Two-dimensional NH⁷⁺ at a bond length of 0.04: a lower bound from the local energy, built term by term

An electron moves in the xz plane around two fixed nuclei on the z axis: A, of charge 7, at z = −0.02, and B, of charge 1, at z = 0.02. Its distances are a from A and b from B. E is the ground-state energy. In atomic units, without the constant Coulomb energy between A and B,
  H = −∇²/2 + V, with V = −7/a − 1/b.
A large variational calculation gives E ≈ −119.320 (computed), and the continuum starts at 0. The task is to prove a lower bound without a basis set.

The configurations are |a − b| ≤ 0.04 ≤ a + b. Let c = (a² + b² − 0.0016)/(2ab), the cosine of the angle between the directions to A and B. The lowest state is unique and has no nodes, so it is a function of a and b. With Δ = ∇²,
  |∇a|² = 1, |∇b|² = 1, ∇a·∇b = c, Δa = 1/a, Δb = 1/b.

The local energy of φ = exp(−S) is
  W = Hφ/φ = V + ΔS/2 − |∇S|²/2.
For any state ψ of this form, integration by parts gives ⟨ψ|H − W|ψ⟩ = ∫|∇ψ − ψ∇φ/φ|²/2 ≥ 0, so E ≥ inf W (Barta's inequality). Here S must be finite inside the region. It may have cusps, but no kink across a line, which would add a delta function to W. W is concave in the coefficients of S, so optimizing them is a convex problem with one constraint for each configuration, and only a few constraints are active. Adding a multiple of f to S changes W at the rate Δf/2 − ∇S·∇f. It can raise the best bound by at most its coefficient times the sum of these rates, weighted by the active constraints' Lagrange multipliers. Limits are for ε → 0⁺. Where W diverges, the constraint is that its leading coefficient is not negative, and the rates are those of that coefficient. The rates use the printed coefficients. Multipliers and optimized values are only computed. The multipliers add up to 1, apart from those where W diverges, and negligible ones are left out. “Proved” means that W ≥ the bound, with its denominators cleared, was verified rigorously for all configurations by Bernstein subdivision. Proved bounds are rounded down, and the gaps and their percentages come from the bounds and E as printed.

Start with S = αa + βb, for which
  W = (α − 14)/(2a) + (β − 2)/(2b) − α²/2 − β²/2 − αβc.
With β = 2 and α = 14, E ≥ −128 is proved, which leaves a gap of 8.7 to the computed E.
At the optimum, the active constraints are:
  (1) a = 0.1, b = 0.14 (on the axis, on the side of A): W = −α²/2 − αβ − β²/2 + 5α + 25β/7 − 540/7, multiplier 1
  (2) a = 0.04 + ε, b = ε (at B): εW → β/2 − 1, multiplier 25
  (3) a = ε, b = 0.04 + ε (at A): εW → α/2 − 7, multiplier 22
Constraint (1) lies on a = b − 0.04, where
  W = (β − 2)/(2b) − (α + β)²/2 + 25(α − 14)/(2(25b − 1)).

Each new term comes from a scan of simple ones, with constants sized from the variational wave function. Every candidate in turn is added, with all the coefficients roughly optimized, and one is picked by how much of the gap it closes, with a penalty for a long Δf. The other candidates shown are sampled afterwards, favouring those that gain, but leaving out any that beat it or nearly tie. Pairs of the candidates shown are tried too, though some may be skipped. A pair is kept only if it looks clearly better than those tried that include the term picked and have no tiny coefficient. The search also tries dropping a term that it added earlier, or changing any constant in it. These tries are reported only when they are adopted.

Round 1. About 50 candidates are tried for a term γf, including these:
  f = ln(1/500 + (a − b)²), Δf = 2(a − b)/(a(1/500 + (a − b)²)) − 2(a − b)/(b(1/500 + (a − b)²)) + 4(1 − c)/(1/500 + (a − b)²) + 8(a − b)²(c − 1)/(1/500 + (a − b)²)².
  f = ln(0.1 + b), Δf = 1/(b(0.1 + b)) − 1/(0.1 + b)².
  f = a/(0.03 + b), Δf = 1/(a(0.03 + b)) − a/(b(0.03 + b)²) − 2c/(0.03 + b)² + 2a/(0.03 + b)³.
  f = ln(0.24 − a + b), Δf = −1/(a(0.24 − a + b)) + 1/(b(0.24 − a + b)) + 2(c − 1)/(0.24 − a + b)².
With all the coefficients optimized again:
  f | rates at (1), (2), (3) | weighted sum | best γ | bound
  ln(1/500 + (a − b)²) | −32, −11, −11 | −550 | −0.016 | −122.6
  ln(0.1 + b) | −60, 5, 0 | 65 | no gain (meaning under about 1% of what is left to gain)
  a/(0.03 + b) | −36, −22, 7.1 | −430 | no gain
  ln(0.24 − a + b) | −5.1, 2.5, −1.8 | 18 | 0.67 | −120.9
Keep ln(0.24 − a + b), so that S = αa + βb + γ ln(0.24 − a + b).
With γ = 0.67, β = −1.23 and α = 16.5, E ≥ −120.92 is proved, which leaves a gap of 1.6.
At the optimum, the active constraints are:
  (1) a = 0.026, b = 0.058 (on the side of A): multiplier 0.59
  (2) a = 0.054, b = 0.03 (on the side of B): multiplier 0.41

Round 2. About 50 candidates are tried for a term δf, including these:
  f = ln(0.05 + a − b), Δf = 1/(a(0.05 + a − b)) − 1/(b(0.05 + a − b)) + 2(c − 1)/(0.05 + a − b)².
  f = ln(0.05 + a + b), Δf = 1/(a(0.05 + a + b)) + 1/(b(0.05 + a + b)) − 2(1 + c)/(0.05 + a + b)².
  f = a/(0.1 + b), Δf = 1/(a(0.1 + b)) − a/(b(0.1 + b)²) − 2c/(0.1 + b)² + 2a/(0.1 + b)³.
  f = a²/(0.02 + a²), Δf = 4/(0.02 + a²) − 12a²/(0.02 + a²)² + 8a⁴/(0.02 + a²)³.
  f = a², Δf = 4. It makes ε²W → −2δ² at a = 1/ε + 0.04, b = 1/ε, so δ = 0.
With all the coefficients optimized again:
  f | rates at (1), (2) | weighted sum | best δ | bound
  ln(0.05 + a − b) | −140, −210 | −170 | no gain
  ln(0.05 + a + b) | −99, −92 | −96 | −0.016 | −119.37
  a/(0.1 + b) | 4.9, −76 | −28 | −0.045 | −119.83
  a²/(0.02 + a²) | 51, −3.6 | 29 | 0.028 | −120.50
Keep ln(0.05 + a + b), so that S = αa + βb + γ ln(0.24 − a + b) + δ ln(0.05 + a + b).
With δ = −0.0159, γ = 0.65, β = −1.0596 and α = 16.4993, E ≥ −119.373 is proved, which leaves a gap of 0.053.
At the optimum, the active constraints are:
  (1) a = 0.074, b = 0.05 (on the side of B): multiplier 0.9
  (2) a = 0.004, b = 0.036 (between A and B, on the side of A): multiplier 0.07
  (3) a = 0.032, b = 0.008 (between A and B, on the side of B): multiplier 0.02
  (4) a = 0.05, b = 0.08 (on the side of A): multiplier 0.01
Constraint (2) lies on a = 0.02 + 0.5ℓ, b = 0.02 − 0.5ℓ for some ℓ, where
  W = 25(9α + 100δ − 126)/(9(1 + 25ℓ)) − 625γ/((1 + 25ℓ)(6 − 25ℓ)) + 25(9β + 100δ − 18)/(9(1 − 25ℓ)) + 625γ/((1 − 25ℓ)(6 − 25ℓ)) − 1250γ/(6 − 25ℓ)² − (α − β − 50γ/(6 − 25ℓ))²/2.

Round 3. About 45 candidates are tried for a term ηf, including these:
  f = ln(1/500 + (a − b)²).
  f = a²/(1/200 + a²), Δf = 4/(1/200 + a²) − 12a²/(1/200 + a²)² + 8a⁴/(1/200 + a²)³.
  f = (a − b)²/(1/500 + (a − b)²), Δf = 8(1 + 50a − 50b)(1 − 250a² + 500ab − 250b²)(1 − 50a + 50b)/(5ab(1 + 500a² − 1000ab + 500b²)³).
One more from the sample is left out, because its weighted sum of rates is unreliable.
With all the coefficients optimized again:
  f | rates at (1), (2), (3), (4) | weighted sum | best η | bound
  ln(1/500 + (a − b)²) | −31, −1400, −450, −32 | −140 | −0.00024 | −119.346
  a²/(1/200 + a²) | −110, 370, 80, −75 | −72 | −0.00012 | −119.369
  (a − b)²/(1/500 + (a − b)²) | −61, −1500, −880, −48 | −180 | −0.00015 | −119.351
Keep ln(1/500 + (a − b)²), so that S = αa + βb + γ ln(0.24 − a + b) + δ ln(0.05 + a + b) + η ln(1/500 + (a − b)²).
With η = −0.00024, δ = −0.016, γ = 0.6397, β = −1.018 and α = 16.4572, E ≥ −119.348 is proved, which leaves a gap of 0.028.
At the optimum, the active constraints are:
  (1) a = 0.062, b = 0.062 (in the midplane): multiplier 0.82
  (2) a = 0.074, b = 0.048 (on the side of B): multiplier 0.12
  (3) a = 0.033, b = 0.007 (between A and B, on the side of B): multiplier 0.04
  (4) a = 0.001, b = 0.039 (between A and B, on the side of A): multiplier 0.01
  (5) a = 0.04, b = 0.08 (on the axis, on the side of A): multiplier 0.008
  (6) a = 0.02, b = 0.02 (between A and B, in the midplane): multiplier 0.002

Round 4. About 45 candidates are tried for a term ζf, including these:
  f = (a − b)², Δf = 8 − 2a/b − 2b/a − 4c.
  f = ln(0.02 + a), Δf = 1/(a(0.02 + a)) − 1/(0.02 + a)².
  f = ln(0.2 + a + b), Δf = 1/(a(0.2 + a + b)) + 1/(b(0.2 + a + b)) − 2(1 + c)/(0.2 + a + b)².
  f = a². It makes ε²W → −2ζ² at a = 1/ε + 0.04, b = 1/ε, so ζ = 0.
  f = ln(1/200 + a² + b²), Δf = 1856/(1 + 200a² + 200b²)².
  f = (a − b)²/(1/500 + (a − b)²).
The rates are left out, because not all their weighted sums are reliable.
With all the coefficients optimized again:
  f | best ζ | bound
  (a − b)² | −0.13 | −119.3413
  ln(0.02 + a) | no gain
  ln(0.2 + a + b) | −0.0026 | −119.3347
  ln(1/200 + a² + b²) | −0.00024 | −119.3378
  (a − b)²/(1/500 + (a − b)²) | 0.00031 | −119.3407
Keep ln(0.2 + a + b), so that S = αa + βb + γ ln(0.24 − a + b) + δ ln(0.05 + a + b) + η ln(1/500 + (a − b)²) + ζ ln(0.2 + a + b).
With ζ = −0.0026, η = −0.00024, δ = −0.01545, γ = 0.6395, β = −1.0123 and α = 16.46124, E ≥ −119.3351 is proved, which leaves a gap of 0.015.

In all, S = 16.46124a − 1.0123b + 0.6395 ln(0.24 − a + b) − 0.01545 ln(0.05 + a + b) − 0.00024 ln(0.002 + (a − b)²) − 0.0026 ln(0.2 + a + b)
gives E ≥ −119.3351. The gap is 0.17% of the first one, and 0.013% of the binding energy. Optimized, all the terms give −119.3347, and leaving out one that was added earlier would give:
  without ln(0.24 − a + b): −121.4
  without ln(0.05 + a + b): −120.09
  without ln(1/500 + (a − b)²): −119.360